Bounds on the inversion barrier of AlH₃⁻

AlH₃⁻ has three equal bonds from Al, spaced evenly about the z axis at the polar angle ∠HAlz, one of them in the yz plane. The geometries, and the symmetries whose lowest states are wanted, are (each labelled in its own group):
∠HAlz | Al–H | state | configuration
72° | 1.64 Å | ²A′ in Cs | 4a₁² 2e⁴ 5a₁¹
80° | 1.63 Å | ²A′ in Cs | 4a₁² 2e⁴ 5a₁¹
90° | 1.62 Å | ²B₂ in C₂v | 4a₁² 5a₁² 2b₁² 2b₂¹

At each geometry Ĥ is the Coulomb Hamiltonian of 7 electrons (10 more are frozen) in 7 orbitals: the highest occupied orbitals of restricted Hartree–Fock in aug-cc-pVDZ, and the virtual combinations that complete the STO-3G space by largest overlap. Its rounded integrals define a finite-basis problem, not the continuum one. Bound the energy differences, in mEh, from k Lanczos steps on each Hartree–Fock (HF) determinant. Bounds are rounded outwards. Widths are taken from the printed bounds; other table entries, intermediate steps and diagnostics use unrounded values.

As exceptions, Ritz differences, bounds on differences and percentages based on them come from bounds that are already rounded. The percentage after “at least” is rounded down.

Count each spectrum from its own HF energy (−243.628 Eh at 72°), so that the first Lanczos element is a₁ = 0. Later diagonal elements are a_k, and off-diagonal ones b_k. β is the second level rounded down, proved by an untimed Cholesky factorization of the whole matrix with its lowest state lifted. Percentages are the largest uncertified weights of excitations.
∠HAlz | HF energy | states | second level | β | largest part of b₁² | b₁ | a₂ | b₂
72° | 0 | 404 | 93% 2e → 5a₁ | 195 | 26% 4a₁ 2e → 6a₁ 3e | 180.81 | 1247.37 | 313.93
80° | 2.46543 | 404 | 93% 2e → 5a₁ | 202 | 28% 4a₁ 2e → 6a₁ 3e | 186.73 | 1226.48 | 324.67
90° | 7.02388 | 188 | 83% 5a₁ → 6a₁ | 374 | 15% 4a₁ 5a₁ → 6a₁ 7a₁ | 195.12 | 1200.61 | 337.73

The lowest Ritz value U is an upper bound, and Temple's U − σ²/(β − U) a lower one. Lehmann's, the best from the same moments, is the lowest level after adding the diagonal element that makes β an eigenvalue. Take k = 2. At 72°, U = 1247.37/2 − √(1247.37²/4 + 180.81²) ≈ −25.68, with the residual σ = 313.93×25.68/√(180.81² + 25.68²) = 44.14, so Temple gives −25.68 − 44.14²/220.68 ≈ −34.6. Lehmann's extra element is 195 + 313.93²/(1247.37 − 195 + 180.81²/195) = 275.8, which gives −34.0. At 90°, U = 1200.61/2 − √(1200.61²/4 + 195.12²) ≈ −30.91, with the residual σ = 337.73×30.91/√(195.12² + 30.91²) = 52.84, so Temple gives −30.91 − 52.84²/404.91 ≈ −37.9. Lehmann's extra element is 374 + 337.73²/(1200.61 − 374 + 195.12²/374) = 496.9, which gives −37.2.

To enclose the difference between 90° and 72° (uncertified, 1.221), start from that of the HF energies, add a bound on the first one's correlation energy, and subtract the opposite bound on the second's. The correlation energies shown use Lehmann's bound:
k | ms | correlation, 72° | correlation, 90° | Ritz difference (no bound) | Temple | Lehmann | width/difference
1 | 0.6 | [−167.7, 0] | [−101.8, 0] | 7.0 | [−94.8, 174.8] | [−94.8, 174.8] | 220
2 | 1 | [−34.0, −25.6] | [−37.2, −30.9] | 1.7 | [−5.3, 10.8] | [−4.6, 10.2] | 12
3 | 2 | [−27.8, −26.7] | [−33.19, −32.41] | 1.31 | [0.39, 2.62] | [0.53, 2.42] | 1.5
4 | 2 | [−27.16, −26.88] | [−32.85, −32.64] | 1.26 | [0.94, 1.67] | [1.05, 1.55] | 0.41
6 | 2 | [−26.956, −26.938] | [−32.753, −32.739] | 1.22 | [1.198, 1.248] | [1.208, 1.241] | 0.027
8 | 3 | [−26.945, −26.942] | [−32.747, −32.745] | 1.22 | [1.218, 1.225] | [1.218, 1.224] | 0.0049

Against the uncertified −26.943 and −32.746, the printed upper bounds at k = 4 are off by 0.063 and 0.106, which cancel to 0.043 in their difference. In the enclosure they add, along with Lehmann's 0.217 and 0.104, to 0.49 before its own rounding. The first row to prove that 90° lies above 72° is k = 3. Correlation within this space lowers the difference by at least 82%.

∠HAlz | largest weights (uncertified) | correlation, k = 8 | above 72° | kJ/mol | CCSD(T), kJ/mol
72° | 98% ROHF | [−26.945, −26.942] | 0 | 0 | 0
80° | 97% ROHF | [−29.279, −29.276] | [0.128, 0.135] | [0.33, 0.36] | 3.5
90° | 97% ROHF | [−32.747, −32.745] | [1.218, 1.224] | [3.19, 3.22] | 11.3

No other symmetry of the same spin in this space falls below these bounds. So in this model any path from 72° through the 90° geometry climbs at least 3.19 kJ/mol; other paths are not bounded. The last column, uncertified, correlates the valence electrons in all of aug-cc-pVDZ. It puts 90° 253% above the middle of its interval, an effect of the small space that the bounds do not cover.